# Decoupling the two spins with squares of Cholesky vectors: the π electrons of sulfur dioxide

Sulfur dioxide (O₂S, SMILES O=S=O, with its heavy atoms numbered from the left). Bond lengths in Å: O1–S, S–O3 1.43. We keep 4 electrons in 3 localized RHF/6-31G orbitals, and freeze the other 28. Filled in the mean field: 1 = π(O1–S), 2 = π(S–O3). Empty: 3 = π*(O1–S–O3). The exchange integrals (pq|pq) listed below are rounded up, to keep the repulsion positive.

H = Σ h_pq E_pq + ½ Σ (pq|rs) (E_pq E_rs − δ_qr E_ps), where E_pq = a†_p↑ a_q↑ + a†_p↓ a_q↓. It is defined by these rounded integrals, in units of 5 millihartree, with h_pq = h_qp and (pq|rs) = (qp|rs) = (rs|pq). Any others are zero.
h11 = −339, h22 = −340, h33 = −282, h12 = −13, h13 = −6, h23 = −6
(11|11) = 115, (11|22) = 55, (11|33) = 83, (22|22) = 115, (22|33) = 83, (33|33) = 86
(12|12) = 5, (13|13) = 25, (23|23) = 25
(11|12) = −3, (11|13) = 27, (11|23) = −14, (22|12) = −3, (22|13) = −14, (22|23) = 27, (33|13) = 1, (33|23) = 1
(12|13) = −7, (12|23) = −7, (13|23) = −4

Proved bounds are rounded outwards, and the gaps between them come from the printed numbers. Means, estimates and other approximate numbers below are rounded one at a time, so a list of them can miss its exact total in the last digit, and one that shows as zero may just be small. The bounds and gains that are used to compare choices come from unrounded coefficients, so a proof with rounded ones can differ from them. Choices that are combined are tuned again together, so their gains do not simply add.

The aim is to bound the lowest energy E of 4 electrons from below. Every level has a state with two electrons of each spin. One spin then has 3 states, against 9 for both together. So the plan is to pay for the repulsion between opposite spins with squares, and to solve what is left for each spin exactly.

## A trial state

H is small enough to diagonalize numerically, so we use the ground state and its energy to choose a short trial state, allowing up to seven configurations and 26 determinants in all. For an upper bound, mix these configurations, where |↑↓2⟩ means a†_1↑ a†_2↓ a†_3↑ a†_3↓ acting on the vacuum, and so on:
φ1 = |220⟩
φ2 = |022⟩
φ3 = |202⟩
φ4 = |↑↓2⟩ − |↓↑2⟩
φ5 = |↑2↓⟩ − |↓2↑⟩
φ6 = |2↑↓⟩ − |2↓↑⟩
The determinant |220⟩ has the energy −2·339 − 2·340 + 115 + 115 + 4·55 − 2·5 = −918. By the Slater–Condon rules, the lower triangle of ⟨φi|H + 918|φj⟩ is
φ1: 0
φ2: 25, 157
φ3: 25, 5, 159
φ4: 8, −24, −24, 206
φ5: 0, −52, 14, −44, 172
φ6: 0, 14, −52, −44, 22, 174
Take ψ = 100 φ1 − 17 φ2 − 17 φ3 − 9 φ4 − 5 φ5 − 5 φ6. Then ⟨ψ|H + 918|ψ⟩ = −99278 and ⟨ψ|ψ⟩ = 10840, so E ≤ −918 − 99278/10840 ≤ −927.15.

## The repulsion between the spins

For one spin, let δn1 be the occupation of orbital 1 less its value in φ1, let T12 = a†_1 a_2 + a†_2 a_1, and so on, and let X_pq be δn_p for p = q and T_pq for p < q. Then
H = −340 + H↑ + H↓ + C, with C = Σ (pq|rs) X_pq↑ X_rs↓.
Here H↑ has all the terms that act only on up electrons, along with the mean field of the down electrons in φ1, and likewise H↓. Eliminate δn3, since the δn add up to zero, and factorize C by Cholesky's method, each time taking the largest remaining diagonal element among the T that excite φ1. With the vectors rounded, and their weights lowered to keep the rest positive,
C = 24.8 L1↑ L1↓ + 24.1 L2↑ L2↓ + C′
L1 = T13 + 1.04 δn1 − 0.6 δn2 − 0.28 T12 − 0.16 T23
L2 = T23 − 0.45 δn1 + 0.97 δn2 − 0.33 T12
Exact elimination shows that the matrix of C′ is positive too, so C′ is a sum of more such terms.

## The plain squares

The square (L↑ + L↓)² shows that L↑ L↓ ≥ −½ L↑² − ½ L↓². Using this for every term cancels the repulsion within each spin too, and leaves each spin the one-electron operator
F = −314 − 71.5 δn1 − 72.5 δn2 − 18 δn3 − 20 T12 + 9.5 T13 + 9.5 T23
Its lowest eigenvalue, rounded down and checked in exact arithmetic, gives Onsager's bound, E ≥ −340 − 2·316.37 = −972.74, which is about 45.59 below the upper bound. In φ1, each T_ia from a filled to an empty orbital has ⟨T_ia²⟩ = 1, so these squares have the mean Σ (ia|ia) = 25 + 25 = 50.

## Squares that nearly vanish

Let A be the anti-Hermitian partner of L, with a†_i a_a − a†_a a_i in place of each such T_ia, and no other terms. Then L + A annihilates φ1. For any w > 0 and any y,
w |L↑ + y A↑ + L↓/4w|² = ½ L↑ L↓ + w |L↑ + y A↑|² + L↓²/16w,
where |B|² = B†B, and the same square with the spins exchanged pays for the other half. The plain square has w = ¼ and y = 0. With y near 1, a larger w lowers φ1 less, but lowers the state that L excites more. Suppose that L has the weight K, and that the state excited by its first T lies Δ above φ1 in F. If nothing else mattered, the best values would be w = √(Δ² + K²)/4K and y = Δ/√(Δ² + K²), and would raise the bound by K + Δ − √(Δ² + K²).

That estimate takes each vector alone, and ignores all other states and terms. The last column is what each really adds to those above it, with every w and y tuned (computed, not proved).

| vector | K | Δ | estimated w | estimated gain | computed gain |
| --- | --- | --- | --- | --- | --- |
| L1 | 24.8 | 53.5 | 0.6 | 19.33 | 15.68 |
| L2 | 24.1 | 54.5 | 0.6 | 19.01 | 15.36 |

Treat L1 and L2, and keep the plain squares for the rest. Each spin is then left with the matrix F − Σ K (w |L + y A|² + L²/16w − ½ L²). Rounding can spoil the best w and y, so for a proof we tune them three times, with different safety margins, and keep the best rounded set.
Tuning gives (w, y) = (0.32, 0.76) for L1 and (w, y) = (0.33, 0.75) for L2. With one spin's occupations written in a row, the diagonal elements of its matrix are then about
110: −299.7, 101: −277.5, 011: −278.1
Its lowest eigenvector has a weight of about 0.96 on the mean field, and its lowest eigenvalue is at least −300.91. So E ≥ −340 − 2·300.91 = −941.82.

The lower bound is at most 14.67 below the upper bound. Evaluating each nonnegative part in ψ shows where that slack lies.

| part | slack |
| --- | --- |
| the squares for L1 | 6.15 |
| the squares for L2 | 6.42 |
| the plain squares for the rest of C | 0.67 |
| each spin's matrix, above its lowest eigenvalue | 1.42 |
| rounding of the total and of the rows above | 0.01 |

## Recentring

Each spin can now move away from the mean field without paying for the repulsion between the two spins' displacements. To make it pay, measure each X from a new centre x. Then
C = Σ (pq|rs) [(X↑ − x)_pq (X↓ − x)_rs + x_pq (X↑ + X↓ − x)_rs].
Treat the first term as before, with the same A, and give each spin its own linear term and half of the constant. The best centres are the means of the X in the lowest state, or mixture of states, that results.

In the present eigenvector, the largest means are about 0.04 for δn3, −0.39 for T13 and −0.04 for T23. A numerical search leads to the centres −0.09 for δn1, −0.09 for δn2, 0.18 for δn3, 0.18 for T12, −0.01 for T13 and 0.01 for T23.
Tuning gives (w, y) = (0.35, 0.73) for L1 and (w, y) = (0.37, 0.82) for L2. With one spin's occupations written in a row, the diagonal elements of its matrix are then about
110: −299.3, 101: −281.2, 011: −276.4
Its lowest eigenvector has a weight of about 0.99 on the mean field, and its lowest eigenvalue is at least −299.33. So E ≥ −340 − 2·299.33 = −938.66.

The lower bound is at most 11.51 below the upper bound. Evaluating each nonnegative part in ψ shows where that slack lies.

| part | slack |
| --- | --- |
| the squares for L1 | 5.30 |
| the squares for L2 | 4.71 |
| the plain squares for the rest of C | 0.66 |
| each spin's matrix, above its lowest eigenvalue | 0.82 |
| rounding of the total and of the rows above | 0.02 |

## Result

So −938.66 ≤ E ≤ −927.15 is proved for this Hamiltonian. The window is 11.51 wide (about 58 millihartree), against the 9.15 by which the upper bound lies below the mean-field determinant. Diagonalizing in floating point gives E ≈ −927.16, which isn't part of the proof.

# The same method for the π electrons of sulfur dioxide with its S–O3 bond stretched to 1.65 Å

Sulfur dioxide (O₂S, SMILES O=S=O, with its heavy atoms numbered from the left), with its S–O3 bond stretched from 1.43 to 1.65 Å. Bond lengths in Å: O1–S 1.43. We keep 4 electrons in 3 localized RHF/6-31G orbitals, and freeze the other 28. Filled in the mean field: 1 = π(O1–S), 2 = π(S–O3). Empty: 3 = π*(O1–S–O3). The exchange integrals (pq|pq) listed below are rounded up, to keep the repulsion positive.

H = Σ h_pq E_pq + ½ Σ (pq|rs) (E_pq E_rs − δ_qr E_ps), where E_pq = a†_p↑ a_q↑ + a†_p↓ a_q↓. It is defined by these rounded integrals, in units of 5 millihartree, with h_pq = h_qp and (pq|rs) = (qp|rs) = (rs|pq). Any others are zero.
h11 = −333, h22 = −319, h33 = −278, h12 = −8, h13 = −7, h23 = −7
(11|11) = 110, (11|22) = 51, (11|33) = 86, (22|22) = 118, (22|33) = 74, (33|33) = 85
(12|12) = 5, (13|13) = 28, (23|23) = 23
(11|12) = −5, (11|13) = 24, (11|23) = −16, (22|12) = −2, (22|13) = −10, (22|23) = 30, (33|13) = 4, (33|23) = −3
(12|13) = −9, (12|23) = −4, (13|23) = −4

The aim is to bound the lowest energy E of 4 electrons from below. Every level has a state with two electrons of each spin. One spin then has 3 states, against 9 for both together.

## A trial state

H is small enough to diagonalize numerically, so we use the ground state and its energy to choose a short trial state, allowing up to seven configurations and 26 determinants in all. For an upper bound, mix these configurations, where |↑↓2⟩ means a†_1↑ a†_2↓ a†_3↑ a†_3↓ acting on the vacuum, and so on:
φ1 = |220⟩
φ2 = |022⟩
φ3 = |202⟩
φ4 = |↑↓2⟩ − |↓↑2⟩
φ5 = |2↑↓⟩ − |2↓↑⟩
φ6 = |↑2↓⟩ − |↓2↑⟩
The determinant |220⟩ has the energy −2·333 − 2·319 + 110 + 118 + 4·51 − 2·5 = −882. By the Slater–Condon rules, the lower triangle of ⟨φi|H + 882|φj⟩ is
φ1: 0
φ2: 28, 141
φ3: 23, 5, 143
φ4: 8, −12, −18, 168
φ5: 0, 18, −66, −38, 134
φ6: 2, −38, 8, −44, 14, 174
Take ψ = 50 φ1 − 10 φ2 − 9 φ3 − 5 φ4 − 4 φ5 − 3 φ6. Then ⟨ψ|H + 882|ψ⟩ = −29291 and ⟨ψ|ψ⟩ = 2781, so E ≤ −882 − 29291/2781 ≤ −892.53.

## The repulsion between the spins

For one spin, let δn1 be the occupation of orbital 1 less its value in φ1, let T12 = a†_1 a_2 + a†_2 a_1, and so on, and let X_pq be δn_p for p = q and T_pq for p < q. Then
H = −330 + H↑ + H↓ + C, with C = Σ (pq|rs) X_pq↑ X_rs↓.
Eliminate δn3, since the δn add up to zero, and factorize C by Cholesky's method, each time taking the largest remaining diagonal element among the T that excite φ1. With the vectors rounded, and their weights lowered to keep the rest positive,
C = 27.8 L1↑ L1↓ + 22.2 L2↑ L2↓ + C′
L1 = T13 + 0.71 δn1 − 0.5 δn2 − 0.32 T12 − 0.14 T23
L2 = T23 − 0.46 δn1 + 1.38 δn2 − 0.23 T12
Exact elimination shows that the matrix of C′ is positive too, so C′ is a sum of more such terms.

## The plain squares

The square (L↑ + L↓)² shows that L↑ L↓ ≥ −½ L↑² − ½ L↓². Using this for every term cancels the repulsion within each spin too, and leaves each spin the one-electron operator
F = −301.5 − 82.5 δn1 − 54 δn2 − 26 δn3 − 16.5 T12 + 9 T13 + 12 T23
Its lowest eigenvalue, rounded down and checked in exact arithmetic, gives Onsager's bound, E ≥ −330 − 2·306.09 = −942.18, which is about 49.65 below the upper bound. In φ1, each T_ia from a filled to an empty orbital has ⟨T_ia²⟩ = 1, so these squares have the mean Σ (ia|ia) = 28 + 23 = 51.

## Squares that nearly vanish

The last column is what each really adds to those above it, with every w and y tuned (computed, not proved).

| vector | K | Δ | estimated w | estimated gain | computed gain |
| --- | --- | --- | --- | --- | --- |
| L1 | 27.8 | 56.5 | 0.6 | 21.33 | 10.04 |
| L2 | 22.2 | 28 | 0.4 | 14.47 | 9.67 |

Treat L1 and L2, and keep the plain squares for the rest.
Tuning gives (w, y) = (0.29, 0.39) for L1 and (w, y) = (0.27, 0.71) for L2. With one spin's occupations written in a row, the diagonal elements of its matrix are then about
110: −291.0, 101: −285.3, 011: −252.8
Its lowest eigenvector has a weight of about 0.48 on the mean field, and its lowest eigenvalue is at least −296.23. So E ≥ −330 − 2·296.23 = −922.46.

The lower bound is at most 29.93 below the upper bound.

| part | slack |
| --- | --- |
| the squares for L1 | 9.82 |
| the squares for L2 | 9.68 |
| the plain squares for the rest of C | 1.29 |
| each spin's matrix, above its lowest eigenvalue | 9.14 |

## Recentring

Each spin can now move away from the mean field without paying for the repulsion between the two spins' displacements. To make it pay, measure each X from a new centre x.

In the present eigenvector, the largest means are about −0.49 for δn2, 0.52 for δn3 and −0.97 for T23. A numerical search leads to the centres −0.08 for δn1, −0.15 for δn2, 0.23 for δn3, 0.22 for T12, −0.03 for T13 and 0.03 for T23.
Tuning gives (w, y) = (0.35, 0.76) for L1 and (w, y) = (0.3, 0.64) for L2. With one spin's occupations written in a row, the diagonal elements of its matrix are then about
110: −288.6, 101: −276.5, 011: −267.2
Its lowest eigenvector has a weight of about 0.99 on the mean field, and its lowest eigenvalue is at least −288.58. So E ≥ −330 − 2·288.58 = −907.16.

The lower bound is at most 14.63 below the upper bound.

| part | slack |
| --- | --- |
| the squares for L1 | 4.00 |
| the squares for L2 | 8.01 |
| the plain squares for the rest of C | 1.34 |
| each spin's matrix, above its lowest eigenvalue | 1.28 |

## Result

So −907.16 ≤ E ≤ −892.53 is proved for this Hamiltonian. The window is 14.63 wide (about 73 millihartree), against the 10.53 by which the upper bound lies below the mean-field determinant. Diagonalizing in floating point gives E ≈ −892.55, which isn't part of the proof.

# The same method for the π electrons of sulfur dioxide with its S–O3 bond stretched to 2.85 Å

Sulfur dioxide (O₂S, SMILES O=S=O, with its heavy atoms numbered from the left), with its S–O3 bond stretched from 1.43 to 2.85 Å. Bond lengths in Å: O1–S 1.43. We keep 4 electrons in 3 localized RHF/6-31G orbitals, and freeze the other 28. Filled in the mean field: 1 = π(O1–S), 2 = p(O3). Empty: 3 = π*(O1–S). The exchange integrals (pq|pq) listed below are rounded up, to keep the repulsion positive.

H = Σ h_pq E_pq + ½ Σ (pq|rs) (E_pq E_rs − δ_qr E_ps), where E_pq = a†_p↑ a_q↑ + a†_p↓ a_q↓. It is defined by these rounded integrals, in units of 5 millihartree, with h_pq = h_qp and (pq|rs) = (qp|rs) = (rs|pq). Any others are zero.
h11 = −279, h22 = −333, h33 = −225, h13 = −12, h23 = −2
(11|11) = 100, (11|22) = 31, (11|33) = 95, (22|22) = 160, (22|33) = 33, (33|33) = 95
(12|12) = 1, (13|13) = 34, (23|23) = 1
(11|13) = 20, (11|23) = −1, (22|13) = −4, (22|23) = 3, (33|13) = 11, (33|23) = −1
(12|13) = −1

The aim is to bound the lowest energy E of 4 electrons from below. Every level has a state with two electrons of each spin. One spin then has 3 states, against 9 for both together.

## A trial state

H is small enough to diagonalize numerically, so we use the ground state and its energy to choose a short trial state, allowing up to seven configurations and 26 determinants in all. For an upper bound, mix these configurations, where |220⟩ means a†_1↑ a†_1↓ a†_2↑ a†_2↓ acting on the vacuum, and so on:
φ1 = |220⟩
φ2 = |022⟩
The determinant |220⟩ has the energy −2·279 − 2·333 + 100 + 160 + 4·31 − 2·1 = −842. By the Slater–Condon rules, the lower triangle of ⟨φi|H + 842|φj⟩ is
φ1: 0
φ2: 34, 111
Take ψ = 50 φ1 − 14 φ2. Then ⟨ψ|H + 842|ψ⟩ = −25844 and ⟨ψ|ψ⟩ = 2696, so E ≤ −842 − 25844/2696 ≤ −851.58.

## The repulsion between the spins

For one spin, let δn1 be the occupation of orbital 1 less its value in φ1, let T12 = a†_1 a_2 + a†_2 a_1, and so on, and let X_pq be δn_p for p = q and T_pq for p < q. Then
H = −322 + H↑ + H↓ + C, with C = Σ (pq|rs) X_pq↑ X_rs↓.
Eliminate δn3, since the δn add up to zero, and factorize C by Cholesky's method, each time taking the largest remaining diagonal element among the T that excite φ1. With the vectors rounded, and their weights lowered to keep the rest positive,
C = 33.8 L1↑ L1↓ + 0.9 L2↑ L2↓ + C′
L1 = T13 + 0.26 δn1 − 0.44 δn2 − 0.03 T12
L2 = T23 + 4 δn2
Exact elimination shows that the matrix of C′ is positive too, so C′ is a sum of more such terms.

## The plain squares

The square (L↑ + L↓)² shows that L↑ L↓ ≥ −½ L↑² − ½ L↓². Using this for every term cancels the repulsion within each spin too, and leaves each spin the one-electron operator
F = −277.5 − 84.5 δn1 − 32 δn2 − 34 δn3 + 4.5 T13 + 1.5 T23
Its lowest eigenvalue, rounded down and checked in exact arithmetic, gives Onsager's bound, E ≥ −322 − 2·280.4 = −882.8, which is about 31.22 below the upper bound. In φ1, each T_ia from a filled to an empty orbital has ⟨T_ia²⟩ = 1, so these squares have the mean Σ (ia|ia) = 34 + 1 = 35.

## Squares that nearly vanish

The last column is what each really adds to those above it, with every w and y tuned (computed, not proved).

| vector | K | Δ | estimated w | estimated gain | computed gain |
| --- | --- | --- | --- | --- | --- |
| L1 | 33.8 | 50.5 | 0.4 | 23.53 | 1.23 |
| L2 | 0.9 | −2 | no room | no room | 0.03 |

Treat L1, and keep the plain squares for the rest.
Tuning gives (w, y) = (0.26, 0.82) for L1. With one spin's occupations written in a row, the diagonal elements of its matrix are then about
110: −269.0, 101: −279.5, 011: −247.3
Its lowest eigenvector has a weight of about 0.03 on the mean field, and its lowest eigenvalue is at least −279.79. So E ≥ −322 − 2·279.79 = −881.58.

The lower bound is at most 30.00 below the upper bound.

| part | slack |
| --- | --- |
| the squares for L1 | 3.79 |
| the plain squares for the rest of C | 1.49 |
| each spin's matrix, above its lowest eigenvalue | 24.71 |
| rounding of the total and of the rows above | 0.01 |

## Recentring

Each spin can now move away from the mean field without paying for the repulsion between the two spins' displacements. To make it pay, measure each X from a new centre x.

In the present eigenvector, the largest means are about −0.97 for δn2, 0.97 for δn3 and −0.32 for T23. With every vector treated, and the centres tuned to suit, going back to the plain square would lose about 1.32 for L2 (computed, not proved). So treat L2 too. For that choice, a numerical search leads to the centres −0.08 for δn1, −0.05 for δn2, 0.13 for δn3, −0.03 for T12, −0.03 for T13 and −0.07 for T23.
Tuning gives (w, y) = (0.46, 0.8) for L1 and (w, y) = (0.48, 0.91) for L2. With one spin's occupations written in a row, the diagonal elements of its matrix are then about
110: −266.0, 101: −265.1, 011: −264.7
Its lowest eigenvector has a weight of about 1.00 on the mean field, and its lowest eigenvalue is at least −266.05. So E ≥ −322 − 2·266.05 = −854.1.

The lower bound is at most 2.52 below the upper bound.

| part | slack |
| --- | --- |
| the squares for L1 | 0.46 |
| the squares for L2 | 0.37 |
| the plain squares for the rest of C | 1.47 |
| each spin's matrix, above its lowest eigenvalue | 0.21 |
| rounding of the total and of the rows above | 0.01 |

## Result

So −854.10 ≤ E ≤ −851.58 is proved for this Hamiltonian. The window is 2.52 wide (about 13 millihartree), against the 9.58 by which the upper bound lies below the mean-field determinant. Diagonalizing in floating point gives E ≈ −851.71, which isn't part of the proof.